A band-filling lower bound for the Kondo lattice model on the zigzag ladder at n = 1

Spin-½ electrons move on an infinite one-dimensional lattice. Each site i also has a localized spin ½, labelled i′. The bonds are of two types:
  α (first neighbours): j–(j+1)
  β (second neighbours): j–(j+2)
Each site has four bonds.

  H = −Σ_bonds t T_ij + Σ_sites J_K S_i·S_i′,

with T_ij = Σ_σ (c†_iσ c_jσ + h.c.), n_i = n_i↑ + n_i↓ and S_i the spin at i. Here t = 1 and J_K = 0.5. There is n = 1 electron per site, and e is the ground-state energy per site. How well does Pauli's principle for composite fermions bound e?

Bounds are rounded outwards (lower ones down, upper ones up). Gaps and percentages come from the printed numbers.

All sites are equivalent, so a ground state averaged over lattice symmetries and spin rotations has ⟨n_iσ⟩ = 1/2. Let F_i = (S_i′·σ)c_i, with σ the Pauli matrices, and y = S_i·S_i′. Summed over spin, c†F = 2y and F†F = (3/4)n_i − 2y. The mean anticommutators are 1 for c and 3/4 − 2⟨y⟩ for F, with no cross term, and ⟨y⟩ ≥ −3/4 makes the latter at most 9/4. For any μ and λ, H − (μ − 3λ/4)N is a quadratic form in (c, F), and each level ε of the hopping matrix gives it the block [[ε − μ, 0.125 + λ/2], [0.125 + λ/2, λ]]. Since 0 ≤ A†A ≤ {A, A†} for any sum A of these operators, the matching block of occupations lies between 0 and diag(1, 9/4). Its least energy f is the sum of the negative eigenvalues of that diagonal matrix times the form's block. They solve E² − τE + D = 0, with τ the product's trace and D its determinant. With both spins,
  e ≥ μ − 0.75λ + 2 avg f(ε),
where avg is the mean over the levels.

The band is ε = −2 cos k − 2 cos 2k. Let w sum the products of t over the walks of j steps from the origin to each site. By j:
    1: 1 on (−2), (−1), (1), (2). Σw² = 4.
    2: 4 on (0); 2 on (−3), (−1), (1), (3); 1 on (−4), (−2), (2), (4). Σw² = 36.
    3: 9 on (−2), (−1), (1), (2); 6 on (0); 4 on (−3), (3); 3 on (−5), (−4), (4), (5); 1 on (−6), (6). Σw² = 430.
    4: 36 on (0); 28 on (−1), (1); 24 on (−3), (3); 22 on (−2), (2); 17 on (−4), (4); 8 on (−5), (5); 6 on (−6), (6); 4 on (−7), (7); 1 on (−8), (8). Σw² = 5796.
    5: 110 on (−1), (1); 105 on (−2), (2); 100 on (0); 75 on (−3), (3); 60 on (−4), (4); 51 on (−5), (5); 30 on (−6), (6); 15 on (−7), (7); 10 on (−8), (8); 5 on (−9), (9); 1 on (−10), (10). Σw² = 82404.
    6: 430 on (0); 390 on (−1), (1); 345 on (−2), (2); 326 on (−3), (3); 261 on (−4), (4); 180 on (−5), (5); 136 on (−6), (6); 96 on (−7), (7); 51 on (−8), (8); 26 on (−9), (9); 15 on (−10), (10); 6 on (−11), (11); 1 on (−12), (12). Σw² = 1203246.
The moment M_j = avg ε^j is (−1)^j w at the start, and M_2j = Σw². These and longer walks give M_1 = 0, M_2 = 4, M_3 = −6, M_4 = 36, M_5 = −100, M_6 = 430, M_7 = −1470 and M_8 = 5796.

A site's |t| add up to 4, so x = ε/4 lies in [−1, 1], and any polynomial p(x) ≤ f there gives a bound. It suffices that p ≤ 0, p ≤ τ and p² − τp + D ≥ 0, which exact root isolation confirms. The mean of x^j is M_j/4^j, shown rounded where it is long.
  μ = 0, λ = 0: τ = ε, D = −9/256, p = −1.967x² + 2x − 0.526, and 0 + 2(−0.526 − 1.967 × 0.25) gives e ≥ −2.0355.
  μ = 0.8, λ = 0: τ = ε − 0.8, D = −9/256, p = −0.947x⁴ − 2.341x³ − 1.964x² + 3.344x − 0.895, and 0.8 + 2(−0.895 − 1.964 × 0.25 − 2.341 × (−0.093750) − 0.947 × 0.14063) gives e ≥ −1.7995.
  μ = 0.8, λ = 0: τ = ε − 0.8, D = −9/256, p = 1.149x⁶ + 2.155x⁵ − 0.432x⁴ − 3.196x³ − 2.258x² + 3.439x − 0.869, and 0.8 + 2(−0.869 − 2.258 × 0.25 − 3.196 × (−0.093750) − 0.432 × 0.14063 + 2.155 × (−25/256) + 1.149 × 0.10498) gives e ≥ −1.7690.
For the last, with each entry rounded from its exact value:
ε | τ | D | roots | f | p
−4 | −4.800 | −0.035 | −4.807, 0.007 | −4.807 | −4.808
−3 | −3.800 | −0.035 | −3.809, 0.009 | −3.809 | −3.814
−2 | −2.800 | −0.035 | −2.813, 0.013 | −2.813 | −2.830
−1 | −1.800 | −0.035 | −1.819, 0.019 | −1.819 | −1.823
0 | −0.800 | −0.035 | −0.842, 0.042 | −0.842 | −0.869
1 | 0.200 | −0.035 | −0.113, 0.313 | −0.113 | −0.200
2 | 1.200 | −0.035 | −0.029, 1.229 | −0.029 | −0.055
3 | 2.200 | −0.035 | −0.016, 2.216 | −0.016 | −0.329
4 | 3.200 | −0.035 | −0.011, 3.211 | −0.011 | −0.012

Upper bounds come from trial states. Uncorrelated sites, filled at random so as to minimize just the on-site terms, have energy −0.375. A Fermi sea among frozen local spins (hardly any net spin) gives e ≤ −1.5995. Matrix-product states of bond dimension 16, 40 and 100 give e ≤ −1.5009, −1.5655 and −1.5905. A gap is the distance from a lower bound to −1.5995, relative to the energy −0.375 + 1.5995 = 1.2245 gained over the uncorrelated sites.

Higher degrees use longer walks:
highest degree allowed | μ | λ | lower bound | gap | seconds
2 | 0 | 0 | −2.0355 | 36% | 0.2
4 | 0.8 | 0 | −1.7995 | 16% | 0.2
6 | 0.8 | 0 | −1.7690 | 14% | 0.2
8 | 0.5 | 0.02 | −1.6905 | 7.4% | 0.2
12 | 0.49 | 0.01 | −1.6806 | 6.6% | 0.5
16 | 0.5 | 0.01 | −1.6734 | 6.0% | 0.5
24 | 0.5 | 0.01 | −1.6712 | 5.9% | 1

Bounding the two parts of H separately gives −1.6006 for the free band (at degree 24) and −0.375 for the on-site term, or −1.9756 together, a gap of 31%. The table's last row closes 81% of that. With λ = 0, which leaves out the identity for F†F, degree 24 gives −1.6803 in place of −1.6712.

Anderson's bound instead spreads one cell of H − μN over equivalent terms of an operator h on the sites 0 1 2 3, numbered from 1, and takes its lowest level over all particle numbers. The best weights, at μ = 0.06, round to
  h = −0.86(T_12 + T_34)/2 − 0.14 T_23 − (T_13 + T_24)/2 + 0.24(S_1·S_1′ + S_4·S_4′)/2 + 0.26(S_2·S_2′ + S_3·S_3′)/2 + 0.07(n_1 + n_4)/2 − 0.13(n_2 + n_3)/2.
With 0, 1, 2, … electrons the lowest levels are about 0.00, −1.07, −2.05, −2.120, −2.123, −2.01, −1.83, −1.02, −0.12. The proved minimum gives e ≥ −2.1234 + 0.06 = −2.0634. A separate certificate, not shown, has less rounded coefficients, and its own minimum over all particle numbers gives −2.0633.
Below, J_K varies, and new upper bounds are from mean-field states.
J_K | separate parts | degree 24 | cluster | upper bound
0.125 | −1.6944 | −1.6063 | −2.0091 | −1.5917
0.25 | −1.7881 | −1.6227 | −2.0239 | −1.5937
0.5 | −1.9756 | −1.6712 | −2.0633 | −1.5995
1 | −2.3506 | −1.8317 | −2.1714 | −1.6196
2 | −3.1006 | −2.2862 | −2.4946 | −1.6880
The cluster never beats the degree-24 bound here.

Result: −1.6712 ≤ e ≤ −1.5995, a gap of 5.9%. The lower bound comes from band filling at degree 24, by a separate certificate that is not shown.